Delsarte–Yudin and Cohn–Woo three-point bounds for 38 particles on the sphere S³ with the Yukawa repulsion exp(−3r)/r

N = 38 classical particles lie on the unit sphere in ℝ⁴, and r is the chord between two. The energy E sums exp(−3r)/r over all 703 pairs, and E₀ is its minimum.

Bounds are rounded outwards (lower ones down, upper ones up). The percentages that pairs and triples leave or close come from the printed bounds, and shares of the slack are rounded so that they add up.

Write exp(−3r)/r as f(t), with t = x·y = 1 − r²/2. The zonal polynomials of S³ are P₁ = t, P₂ = (4t² − 1)/3, P₃ = 2t³ − t, P₄ = (16t⁴ − 12t² + 1)/5, P₅ = (16t⁵ − 16t³ + 3t)/3, P₆ = (64t⁶ − 80t⁴ + 24t² − 1)/7, P₇ = 16t⁷ − 24t⁵ + 10t³ − t, … By the addition theorem, each structure factor S_k = 1 + (1/19) Σ_pairs P_k(t) is a sum of squares. For h = Σ c_k P_k,
E = 722 c₀ − 19 h(1) + Σ_pairs (f − h) + 19 Σ_(k≥1) c_k S_k,
so E₀ ≥ 722 c₀ − 19 h(1) if h ≤ f and c₁, c₂, … ≥ 0.

Where should h touch f? The uniform moments are ⟨t^j⟩ = 0, 1/4, 0, 1/8, 0, 5/64, 0, … If S₁ to S_m vanished, a particle's 37 partners would have Σ t^j = 38⟨t^j⟩ − 1 = −1, 17/2, −1, 15/4, −1, 63/32, −1, … up to j = m. Rule m, the Gauss or Radau quadrature for these sums, puts w partners at each root t of a polynomial. As f's derivatives are nonnegative, its Hermite interpolant there is an h ≤ f. Each has c_k ≥ 0, and proves E₀ ≥ 19 Σ w f. The last column is the rule's own 1 + Σ w P_(m+1)(t), which no real configuration can make negative. All entries are calculated from the unrounded t and w.
m | polynomial | t (w) | f(t) | lower bound | S_(m+1)
1 | 37t + 1 | −1/37 (37) | 0.009471 | 6.6 | −11
2 | (t + 1)(24t − 5) | −1 (7.21), 5/24 (29.79) | 0.001239, 0.01823 | 10.48 | −12
3 | 22t² + 2t − 5 | −0.524 (17.79), 0.433 (19.21) | 0.003041, 0.03854 | 15.09 | −5.5
4 | (t + 1)(30t² − 6t − 5) | −1 (2.45), −0.320 (19.66), 0.520 (14.89) | 0.001239, 0.004698, 0.05406 | 17.10 | −5.1
5 | 24t³ + 6t² − 10t − 1 | −0.738 (8.13), −0.097 (17.43), 0.585 (11.43) | 0.001997, 0.007943, 0.07124 | 18.417 | −1.8
6 | (t + 1)(144t³ + 6t² − 54t − 1) | −1 (0.89), −0.624 (9.78), −0.018 (15.85), 0.601 (10.47) | 0.001239, 0.002487, 0.009682, 0.07685 | 18.689 | 0.66
At m = 7, 64t⁴ + 80t³ − 18t² − 30t − 1 has a root outside (−1, 1). Rule 6 has S₈ = 6.3, S₉ = −0.52, S₁₀ = −0.82, S₁₁ = 0.33, S₁₂ = 1.8. Imposing S_k ≥ 0 up to k = 22 gives 18.730.

For an explicit h of degree 6, round the nodes to −1, −0.6, −0.6, 0, 0, 0.6, 0.6 (doubled where h is tangent). Calculated unrounded and shown to 6 decimals, f's divided differences are
order 0: 0.001239, 0.002611, 0.002611, 0.010161, 0.010161, 0.076405, 0.076405
order 1: 0.003428, 0.005194, 0.012584, 0.026635, 0.110407, 0.351775
order 2: 0.004415, 0.012316, 0.023419, 0.13962, 0.402281
order 3: 0.007901, 0.018505, 0.096834, 0.43777
order 4: 0.010604, 0.065274, 0.284113
order 5: 0.034169, 0.182366
order 6: 0.092623
h = 0.001239 + 0.003428(t + 1) + 0.004415(t + 1)(t + 0.6) + 0.007901(t + 1)(t + 0.6)² + 0.010604(t + 1)(t + 0.6)²t + 0.034169(t + 1)(t + 0.6)²t² + 0.092623(t + 1)(t + 0.6)²t²(t − 0.6)
= 0.010161 + 0.026635t + 0.030633t² + 0.031182t³ + 0.108005t⁴ + 0.182366t⁵ + 0.092623t⁶
= 0.038556 + 0.099215 P₁ + 0.122803 P₂ + 0.106774 P₃ + 0.069932 P₄ + 0.034194 P₅ + 0.010131 P₆.
Here f − h = (t + 1)(t + 0.6)²t²(t − 0.6)² f⁽⁷⁾(ξ)/5040 ≥ 0, h(1) = 0.481605 and E₀ ≥ 18.68.

Could real particles follow rule 6? Call its shells A, B, C, D. The polynomials ℓ_a = Σ ℓ_ak P_k that are 1 on shell a and 0 on the others are −0.0059 − 0.2118 P₁ − 0.0529 P₂ − 0.8471 P₃, 0.3341 − 0.3365 P₁ + 1.1219 P₂ + 1.7926 P₃, 0.3246 − 0.4008 P₁ − 2.082 P₂ − 1.3566 P₃, 0.3472 + 0.9492 P₁ + 1.0131 P₂ + 0.4111 P₃. Sums of their products would be uniform averages, so a pair in shell c, at t, would carry 38 Σ ℓ_ak ℓ_bk P_k(t)/n_k − ℓ_a(1)δ_bc − ℓ_b(1)δ_ac triangles with the other sides a and b, where n_k = 1, 4, 9, 16 counts harmonics. The table uses the unrounded t and ℓ, and takes each triangle on one of its sides.
ab on c | Gram determinant | count
AA on A | −4 | 0.118
AB on A | −2.639 | −0.308
AC on A | −1.037 | 0.372
AD on A | −0.159 | −0.288
BB on A | −1.56 | 0.849
BC on A | −0.413 | −1.248
BD on A | −0.001 | 10.491
CC on A | −0.001 | 16.409
CD on A | −0.34 | 0.316
DD on A | −1.446 | −0.046
BB on B | −0.657 | −0.214
BC on B | 0.205 | 4.202
BD on B | 0.328 | 4.718
CC on B | 0.609 | 7.066
CD on B | 0.262 | 4.696
DD on B | −0.564 | 0.1
CC on C | 0.999 | 4.994
CD on C | 0.638 | 4.569
DD on C | 0.263 | 2.987
DD on D | 0.35 | 4.863
The count is negative for AB on A, AD on A, BC on A, DD on A and BB on B. The count is positive, although a negative determinant forbids the triangle, for AA on A, AC on A, BB on A, BD on A, CC on A, CD on A and DD on B.

For three distinct particles x, y, z let u = x·y, v = x·z, p = y·z − uv and q = (1 − u²)(1 − v²). The zonal polynomials of the azimuths about x become Q₀ = 1, Q₁ = p, Q₂ = (3p² − q)/2, Q₃ = (5p³ − 3pq)/2, Q₄ = (35p⁴ − 30p²q + 3q²)/8, Q₅ = (63p⁵ − 70p³q + 15pq²)/8, … Averaged over triples, M_k[i, j] = 36⟨u^i v^j Q_k⟩ + ⟨u^(i+j) (1 − u²)^k⟩ is positive semidefinite, by the same addition theorem, and the Gram determinant requires q ≥ p². A semidefinite program adds this up to total degree D, and interval arithmetic verifies its bound.
D | moments | nearest shells t (w) with w > 0.06, uncertified | lower bound | seconds
12 | 101 | …, −0.96 (0.4), −0.65 (8.5), −0.23 (5.2), 0.04 (12.1), 0.61 (10.2) | no gain | 1.4
14 | 146 | …, −0.27 (3.4), −0.03 (8.6), 0.09 (5.4), 0.6 (6.6), 0.62 (3.5) | 18.749 | 4.2
16 | 203 | …, −0.5 (2.5), −0.18 (6.5), 0.07 (10.2), 0.41 (0.3), 0.61 (9.8) | 18.782 | 27

The best of 1000 numerical descents has, numerically, 5 kinds of site (12 + 8 + 6 + 6 + 6), with t from −1 to 0.687. Its verified energy gives 18.782 ≤ E₀ ≤ 18.916. Pairs alone leave 0.98% of the upper bound. Triples close 0% of that at D = 12, 10.2% at D = 14 and 28.0% at D = 16, leaving 0.71%.

At D = 16 the gain over pairs (uncertified) falls to 93% without M₀, 39% without M₁, 63% without M₂, 49% without M₃, 85% without M₄ and 93% without M₅. It stays above 95% without q ≥ p². These tests don't cover the other constraints. S₁ to S₁₀ are 0, 0.0011, 0, 0.0011, 0, 0.060, 1.3, 4.4, 0.57, 0 in the relaxed optimum (where 0 means under 10⁻⁴) and 1.1×10⁻⁷, 0.0013, 0.00074, 0.013, 0.0047, 0.10, 1.8, 3.5, 0.47, 0.51 in the trial. On the trial, the certificate's slack comes from penalized triangles (56%), M₄ (11%), the S_k (10%), M₃ (7%), M₂ (6%) and smaller terms (10%). No pair's slack can exceed the gap, so interval bounds on it show that a ground state has every r ≥ 0.37.